Delsarte–Yudin bounds for 111 particles on the sphere S³ with the logarithmic repulsion −ln r

N = 111 classical particles lie on the unit sphere in ℝ⁴, and r is the chord between two. The energy E sums −ln r over all 6105 pairs, and E₀ is its minimum.

Bounds are rounded outwards (lower ones down, upper ones up). Gaps come from the printed bounds, and shares of the gap are rounded so that they add up.

With t = x·y = 1 − r²/2, a pair has f(t) = −½ ln(2 − 2t). The zonal polynomials of S³ are P₁ = t, P₂ = (4t² − 1)/3, P₃ = 2t³ − t, P₄ = (16t⁴ − 12t² + 1)/5, P₅ = (16t⁵ − 16t³ + 3t)/3, P₆ = (64t⁶ − 80t⁴ + 24t² − 1)/7, P₇ = 16t⁷ − 24t⁵ + 10t³ − t, … By the addition theorem, each structure factor S_k = 1 + (2/111) Σ_pairs P_k(t) is a sum of squares. For h = Σ c_k P_k,
E = 6160.5 c₀ − 55.5 h(1) + Σ_pairs (f − h) + 55.5 Σ_(k≥1) c_k S_k,
so E₀ ≥ 6160.5 c₀ − 55.5 h(1) if h ≤ f and c₁, c₂, … ≥ 0.

Where should h touch f? The uniform moments are ⟨t^j⟩ = 0, 1/4, 0, 1/8, 0, 5/64, 0, 7/128, 0, … If S₁ to S_m vanished, a particle's 110 partners would have Σ t^j = 111⟨t^j⟩ − 1 = −1, 107/4, −1, 103/8, −1, 491/64, −1, 649/128, −1, … up to j = m. Rule m, the Gauss or Radau quadrature for these sums, puts w partners at each root t of a polynomial. As f's derivatives are nonnegative, its Hermite interpolant there is an h ≤ f. Each has c_k ≥ 0, and proves E₀ ≥ 55.5 Σ w f. The last column is the rule's own 1 + Σ w P_(m+1)(t), which no real configuration can make negative. The table skips some m, and its entries are calculated from the unrounded t and w.
m | polynomial | t (w) | f(t) | lower bound | S_(m+1)
1 | 110t + 1 | −0.009 (110) | −0.3511 | −2144 | −36
2 | (t + 1)(436t − 103) | −1 (21.83), 0.236 (88.17) | −0.6931, −0.2118 | −1877 | −39
3 | 424t² + 12t − 103 | −0.507 (54.44), 0.479 (55.56) | −0.5517, −0.02064 | −1730.5 | −20
4 | (t + 1)(618t² − 182t − 103) | −1 (7.72), −0.287 (60.74), 0.581 (41.53) | −0.6931, −0.4726, 0.08866 | −1686.1 | −22
6 | (t + 1)(1456t³ − 426t² − 546t + 71) | −1 (3.55), −0.550 (35.65), 0.123 (48.25), 0.720 (22.55) | −0.6931, −0.5658, −0.2808, 0.2891 | −1646.4 | −14
7 | 1296t⁴ + 160t³ − 912t² − 60t + 71 | −0.816 (14.58), −0.333 (38.49), 0.266 (39.58), 0.759 (17.35) | −0.6448, −0.4902, −0.1919, 0.3646 | −1639.36 | −8.5
8 | (t + 1)(5680t⁴ − 1312t³ − 3408t² + 492t + 213) | −1 (1.88), −0.697 (21.25), −0.199 (38.16), 0.348 (34), 0.779 (14.7) | −0.6931, −0.6111, −0.4371, −0.1330, 0.4085 | −1636.63 | −7.7
9 | 896t⁵ + 240t⁴ − 800t³ − 144t² + 132t + 9 | −0.876 (8.31), −0.535 (25.28), −0.065 (34.92), 0.415 (28.64), 0.793 (12.85) | −0.6610, −0.5607, −0.3782, −0.07872, 0.4407 | −1635.247 | −3.6
10 | (t + 1)(7872t⁵ + 80t⁴ − 6560t³ − 48t² + 984t + 3) | −1 (0.98), −0.799 (12.08), −0.445 (26.05), −0.003 (32.38), 0.440 (26.26), 0.797 (12.26) | −0.6931, −0.6403, −0.5308, −0.3481, −0.05622, 0.4510 | −1634.928 | 0.26
At m = 11, the rule has a root outside (−1, 1). Rule 10 has S₁₂ = 11, S₁₃ = −0.30, S₁₄ = −4.1, S₁₅ = 0.13, S₁₆ = 1.7.

For an explicit h of degree 6, round the nodes to −1, −0.6, −0.6, 0.1, 0.1, 0.7, 0.7 (doubled where h is tangent). Calculated unrounded and shown to 5 decimals, f's divided differences are
order 0: −0.69315, −0.58158, −0.58158, −0.29389, −0.29389, 0.25541, 0.25541
order 1: 0.27893, 0.3125, 0.41097, 0.55556, 0.91551, 1.66667
order 2: 0.08393, 0.14068, 0.20654, 0.59992, 1.25193
order 3: 0.05159, 0.0941, 0.3026, 1.08667
order 4: 0.03864, 0.16039, 0.60313
order 5: 0.07162, 0.34057
order 6: 0.15821
h = −0.69315 + 0.27893(t + 1) + 0.08393(t + 1)(t + 0.6) + 0.05159(t + 1)(t + 0.6)² + 0.03864(t + 1)(t + 0.6)²(t − 0.1) + 0.07162(t + 1)(t + 0.6)²(t − 0.1)² + 0.15821(t + 1)(t + 0.6)²(t − 0.1)²(t − 0.7)
= −0.34682 + 0.50435t + 0.23754t² + 0.09959t³ + 0.13916t⁴ + 0.27729t⁵ + 0.15821t⁶
= −0.25768 + 0.6408 P₁ + 0.32318 P₂ + 0.18844 P₃ + 0.10529 P₄ + 0.05199 P₅ + 0.0173 P₆.
Here f − h = (t + 1)(t + 0.6)²(t − 0.1)²(t − 0.7)² f⁽⁷⁾(ξ)/5040 ≥ 0, h(1) = 1.06932 and E₀ ≥ −1647.

Rule 10 violates S₁₃ ≥ 0. Linear programs go further, with h ≤ f proved in interval arithmetic.
degree | k > 10 held at S_k ≈ 0 | nearest shells t (w) with w ≥ 0.01, uncertified | lower bound | next S_k ≤ −0.002 (k ≤ 30) | seconds
13 | 13 | −0.002 (32.34), 0.441 (26.24), 0.797 (12.25) | −1634.927 | S₁₄ = −4.4 | 0.06
14 | 14 | 0.041 (27.32), 0.449 (25.18), 0.798 (12.12) | −1634.877 | S₁₅ = −2.9 | 0.06
15 | 13, 14, 15 | 0.096 (20.5), 0.456 (24.11), 0.799 (12.02) | −1634.846 | S₁₆ = −3.7 | 0.07
16 | 13, 14, 15, 16 | 0.193 (13.78), 0.469 (21.93), 0.799 (11.88) | −1634.808 | S₁₇ = −2.8 | 0.09
30 | 13, 14, 15, 16, 17, 18, 21, 22, 25, 26, 27, 28 | 0.295 (12.71), 0.488 (17.96), 0.8 (11.74) | −1634.777 | – | 0.1

The best of 1000 numerical descents has, numerically, 57 kinds of site, with t from −1 to 0.841. Its verified energy gives −1634.777 ≤ E₀ ≤ −1634.532. Random positions average −1526.3, so the correlation energy (the amount that the upper bound saves) is 108.2. Relative to the correlation energy, the gap is 471% at degree 1, 224% at 2, 89% at 3, 48% at 4, 11% at 6, 4.5% at 7, 1.9% at 8, 0.66% at 9, 0.37% at 10, 0.37% at 13, 0.32% at 14, 0.29% at 15, 0.26% at 16 and 0.23% at 30.

Of the remaining gap of 0.245, Σ (f − h) supplies 48.0% (all shares are uncertified, and from unrounded values). Here the trial's pairs are assigned to the relaxed optimum's nearest shell in t, for the first 7 of 12:
r | partners, relaxed | partners, trial | share of gap
0.632 | 11.7 | 11.98 | 44.5%
1.011 | 18.0 | 18.45 | 3.1%
1.187 | 12.7 | 12.67 | 0.4%
1.423 | 23.5 | 19.51 | under 0.1%
1.505 | 4.45 | 9.23 | under 0.1%
1.627 | 10.7 | 9.53 | under 0.1%
1.740 | 15.3 | 13.15 | under 0.1%
The S_k supply 52.0%, with 16.2% from those that the next table leaves out. Forbidding P_k at degree 30 adds the last column to the relative gap. A 0 means zero within the solvers' tolerance.
k | c_k | relaxed S_k | trial S_k | share of gap | loss
1 | 0.655 | 0 | 0 | 0% | 1700%
2 | 0.350 | 0 | 5.3×10⁻⁵ | 0.4% | 392%
8 | 0.0183 | 0 | 0.018 | 7.5% | 3.8%
9 | 0.00743 | 0 | 0.063 | 10.7% | 1.3%
10 | 0.00192 | 0 | 0.23 | 10.1% | 0.13%
11 | 0 | 2.7 | 3.0 | 0% | 0
12 | 0 | 6.4 | 5.0 | 0% | 0
13 | 0.000610 | 0 | 0.52 | 7.1% | 0.035%

No slack term can exceed the gap, so a ground state has every r ≥ 0.25 (by interval bounds on the last f − h; the trial's least is 0.563) and S₁ ≤ 0.245/(55.5c₁) ≤ 0.0068, or |Σx| ≤ 0.87.